Ground-state bootstrap of a soft mode with two components

On the whole of ℝ², with ħ = 1, H = ½(p_x² + p_y²) + V and
  V = 2(x² + y²) + 0.1(x² + y²)² + 0.25x²y² + 0.5(x² + y²)³ + 0.5xy.
Bound the ground energy E₀ on both sides.

Bounds, including derived ones, are rounded outwards (lower ones down, upper ones up). Widths, growth factors and percentages come from the printed numbers, and keep two significant digits.

Expanded, V = 0.5x⁶ + 1.5x⁴y² + 1.5x²y⁴ + 0.5y⁶ + 0.1x⁴ + 0.45x²y² + 0.1y⁴ + 2x² + 0.5xy + 2y². The ground state is invariant under (x, y) → (−x, −y) and (x, y) → (y, x). The partial derivatives of V are
  V_x = 3x⁵ + 6x³y² + 3xy⁴ + 0.4x³ + 0.9xy² + 4x + 0.5y
  V_y = 3x⁴y + 6x²y³ + 3y⁵ + 0.9x²y + 0.4y³ + 0.5x + 4y
Stationarity, ⟨[H, O]⟩ = 0, gives
  O = xp_x: ⟨p_x²⟩ = 3⟨x⁶⟩ + 6⟨x⁴y²⟩ + 3⟨x²y⁴⟩ + 0.4⟨x⁴⟩ + 0.9⟨x²y²⟩ + 4⟨x²⟩ + 0.5⟨xy⟩
So E₀ = ⟨ε⟩, with ε = 2x⁶ + 6x⁴y² + 6x²y⁴ + 2y⁶ + 0.3x⁴ + 1.35x²y² + 0.3y⁴ + 4x² + xy + 4y².

Every state has ⟨O†O⟩ ≥ 0, and the ground state also has ⟨O†[H, O]⟩ ≥ 0, as O cannot lower its energy. For O = ∂_x + W, with a polynomial W, these are ⟨P⟩ ≥ 0 and ⟨N⟩ ≥ 0, where
  P = xV_x + W² − W_x, N = ½V_xx − 2WV_x + 0.5|∇W|², and likewise in the other variables.

From below:
  O = ∂_x + 2.2x + 0.11y + 0.36x³ − 0.01x²y + 0.41xy² − 0.04y³: P₁ = 3.1296x⁶ − 0.0072x⁵y + 6.2953x⁴y² − 0.037x³y³ + 3.1689x²y⁴ − 0.0328xy⁵ + 0.0016y⁶ + 1.984x⁴ + 0.0352x³y + 2.7018x²y² − 0.0858xy³ − 0.0088y⁴ + 7.76x² + 1.004xy − 0.3979y² − 2.2
  O = ∂_y + 0.11x + 2.2y − 0.04x³ + 0.41x²y − 0.01xy² + 0.36y³: P₂ = 0.0016x⁶ − 0.0328x⁵y + 3.1689x⁴y² − 0.037x³y³ + 6.2953x²y⁴ − 0.0072xy⁵ + 3.1296y⁶ − 0.0088x⁴ − 0.0858x³y + 2.7018x²y² + 0.0352xy³ + 1.984y⁴ − 0.3979x² + 1.004xy + 7.76y² − 2.2
  ε − 0.503P₁ − 0.503P₂ = 0.4250064x⁶ + 0.02012x⁵y + 1.2395074x⁴y² + 0.037222x³y³ + 1.2395074x²y⁴ + 0.02012xy⁵ + 0.4250064y⁶ − 0.6935256x⁴ + 0.0254518x³y − 1.3680108x²y² + 0.0254518xy³ − 0.6935256y⁴ + 0.2968637x² − 0.010024xy + 0.2968637y² + 2.2132
This equals 2.211 + Σ vᵀGv, where the positive pivots of G's Gaussian elimination show that it is a sum of squares:
  v = (xy, 1), G = [0.0059892, 0.002308; 0.002308, 0.0022], pivots ≈ 0.0060, 0.0013
  v = (y³, xy², x²y, x³, y, x), G = [0.4250064, 0.01006, 0.3894, −0.0176, −0.3467628, 0.0091; 0.01006, 0.4607074, 0.036211, 0.3894, 0.0036259, −0.3435; 0.3894, 0.036211, 0.4607074, 0.01006, −0.3435, 0.0037; −0.0176, 0.3894, 0.01006, 0.4250064, 0.0090259, −0.3467628; −0.3467628, 0.0036259, −0.3435, 0.0090259, 0.2968637, −0.00732; 0.0091, −0.3435, 0.0037, −0.3467628, −0.00732, 0.2968637], pivots ≈ 0.43, 0.46, 0.10, 0.094, 0.0046, 4.0×10⁻⁴
Hence E₀ ≥ 2.211.

From above:
  O = ∂_x + 2.7x: N₃ = −16.2x⁶ − 32.4x⁴y² − 16.2x²y⁴ + 5.34x⁴ + 4.14x²y² + 1.5y⁴ − 21x² − 2.7xy + 0.45y² + 5.645
  O = ∂_y + 2.7y: N₄ = −16.2x⁴y² − 32.4x²y⁴ − 16.2y⁶ + 1.5x⁴ + 4.14x²y² + 5.34y⁴ + 0.45x² − 2.7xy − 21y² + 5.645
  −ε − 0.22N₃ − 0.22N₄ = 1.564x⁶ + 4.692x⁴y² + 4.692x²y⁴ + 1.564y⁶ − 1.8048x⁴ − 3.1716x²y² − 1.8048y⁴ + 0.521x² + 0.188xy + 0.521y² − 2.4838
This equals −2.51 + Σ vᵀGv:
  v = (xy, 1), G = [0.4084, 0.093; 0.093, 0.0262], pivots ≈ 0.41, 0.0050
  v = (y³, xy², x²y, x³, y, x), G = [1.564, 0, 1.55, 0.001, −0.9024, −0.001; 0, 1.592, −0.001, 1.55, 0.001, −0.895; 1.55, −0.001, 1.592, 0, −0.895, 0.001; 0.001, 1.55, 0, 1.564, −0.001, −0.9024; −0.9024, 0.001, −0.895, −0.001, 0.521, 0.001; −0.001, −0.895, 0.001, −0.9024, 0.001, 0.521], pivots ≈ 1.6, 1.6, 0.056, 0.055, 2.9×10⁻⁴, 1.3×10⁻⁴
Hence E₀ ≤ 2.51.

Give weight 1 to x and y and weight 3 to each momentum. Both conditions, for all O up to a total weight, and stationarity, for products of two such O, form a semidefinite program in the moments. Its least and greatest ⟨H⟩ bound E₀, and its duals are checked exactly. The width between the bounds is relative to the zero-point energy, E₀ − min V ≈ 2.26.

constraints | free moments | lower | upper | width | seconds
⟨V⟩ with position moments only | 9 | −0.0001 | none | — | 0.02
weight 3, without ⟨O†[H, O]⟩ ≥ 0 | 9 | 2.218 | none | — | 0.03
weight 3 (12 operators) | 12 | 2.218 | 2.43 | 0.094 | 0.06
weight 4 (21 operators) | 21 | 2.2502 | 2.2668 | 0.0073 | 0.1
weight 5 (33 operators) | 31 | 2.25892 | 2.25969 | 3.4×10⁻⁴ | 0.2
weight 6 (51 operators) | 42 | 2.2591352 | 2.259160 | 1.1×10⁻⁵ | 0.4
weight 7 (75 operators) | 57 | 2.25914228 | 2.25914230 | 8.8×10⁻⁹ | 1

Trial states give E₀ ≤ 2.2653 (Hartree product) and E₀ ≤ 2.25914229 (44 oscillator states a variable). The bootstrap's upper bound passes the first at weight 5.

With constraints left out at weight 5, each bound's distance from the opposite end of the best interval, [2.25914228, 2.25914229], grows by the factor in brackets:

restriction | lower | upper
momenta appear in no product | 2.2559 (×15) | 2.42 (×290)
no O above weight 3 mixes variables | 2.248 (×50) | 2.301 (×76)
⟨O†O⟩ only without momenta | 1.85 (×1800) | 2.322 (×110)
⟨O†[H, O]⟩ ≥ 0 only to weight 4, stationarity kept | 2.25891 (×1.0) | 2.2645 (×9.8)
⟨O†O⟩ only to weight 4 | 2.2512 (×36) | 2.2664 (×13)

The same constraints bound other means. The further columns are uncertified.

mean of | certified at weight 5 | a loose optimum at weight 3, without ⟨O†[H, O]⟩ ≥ 0 | Hartree product state
x² | [0.19484, 0.19510] | 0.20 | 0.19
xy | [−0.00663, −0.00645] | −0.0067 | 0 within 10⁻⁴
x⁴ | [0.10720, 0.10741] | 0.12 | 0.11
p_x² | [1.29632, 1.29702] | 1.26 | 1.30

O = x − y − 0.07x³ + 0.08x²y − 0.08xy² + 0.07y³ has zero mean, ⟨O[H, O]⟩ ≤ 0.8928 and ⟨O²⟩ ≥ 0.3609, so E₁ − E₀ ≤ 2.474 (diagonalization gives 2.473). A Gaussian with variances 0.19 and 0.19 gives E₀ ≤ 2.2784, above the best upper bound by 0.85% of the zero-point energy. The harmonic approximation min V + ½Σω, with min V ≈ 0 and ω ≈ 1.87, 2.12, gives 1.995, which is provably too low.